The dipole polarizability of a Coulomb well with a repulsive 1/r² core, in two dimensions

One particle moves in the 2D continuum with H = −½∇² + V and V = 1/(8r²) − 1/r. The positive function ψ = r^(1/2) exp(−r) solves Hψ = Eψ with E = −1/2, and so is the ground state. For W = r cos φ, bound α = 2⟨Wψ|(H − E)⁻¹|Wψ⟩/⟨ψ|ψ⟩ from both sides, using only averages in ψ. Bounds are rounded outwards. Widths are taken from the printed bounds; other table entries, intermediate steps and diagnostics use unrounded values.

As an exception, percentages come from the printed numbers.

The density ψ² has ⟨r⟩ = 3/2, ⟨r²⟩ = 3, ⟨r³⟩ = 15/2 and ⟨r⁴⟩ = 45/2. With u = rψ′/ψ, ⟨u²⟩ = 7/4, ⟨u²r⟩ = 39/8 and ⟨u²r²⟩ = 63/4, and by parts ⟨2urᵏ⟩ = −(k + 2)⟨rᵏ⟩. The angular factor Y = cos φ has mean square 1/2, and −r²∇²Y = Y.

For a trial response Fψ, the energy above E is ½⟨|∇F|²⟩, so Hylleraas's principle reads α ≥ ⟨4FW − |∇F|²⟩. With F = f(r)Y this is (1/2)⟨4fr − f′² − f²/r²⟩. The best multiple of r gives Kirkwood's α ≥ (1/2)×6²/2 = 9. Adding r² gives the matrix [2, 9/2; 9/2, 15] and source v = (6, 15), so f = 30r/13 + 4r²/13 and α ≥ (1/2)×(240/13) = 120/13 ≈ 9.2307.

From above, take any flow J that carries the induced charge, −∇·(ψ²J) = 2ψ²W. Then ⟨4FW − |∇F|²⟩ = ⟨|J|² − |J − ∇F|²⟩, so α ≤ ⟨|J|²⟩ (Thomson's principle), with no need for a gap. For J = aY r̂ + br∇Y, any a(r) fixes b = 2r² + ra′ + (1 + 2u)a, and α ≤ (1/2)⟨a² + b²⟩. A purely angular flow gives α ≤ 2⟨r⁴⟩ = 45. For a = c, the bound is (1/2)[90 − 2×18c + Bc²], with B = 4×(7/4) − 2 = 5. At c = 18/5 it is α ≤ 63/5 = 12.6. Two terms have B = [5, 21/2; 21/2, 30] and the source 3v, so a = 90/53 + 48r/53 and α ≤ 495/53 ≈ 9.3397.

With n terms on each side (powers 1, 2, 3, 4, … in f, and one lower in a):
n | ms | α ≥ | α ≤ | width/α
1 | 0.7 | 9.0 | 12.6 | 39%
2 | 1 | 9.23 | 9.34 | 1.2%
3 | 4 | 9.264 | 9.327 | 0.68%
4 | 6 | 9.280 | 9.321 | 0.44%
6 | 10 | 9.295 | 9.315 | 0.21%
8 | 22 | 9.300 | 9.313 | 0.14%
12 | 47 | 9.3054 | 9.3108 | 0.058%

Before rounding, the width is exactly ⟨|J − ∇F|²⟩. Kirkwood's value, 9, is 3.3% too low. Read backwards with the last row, Unsöld's α ≤ 2⟨W²⟩/Δ limits the gap Δ from E to this channel's spectrum to at most 0.3224. The continuum is 1/2 above E, so the channel holds a bound state.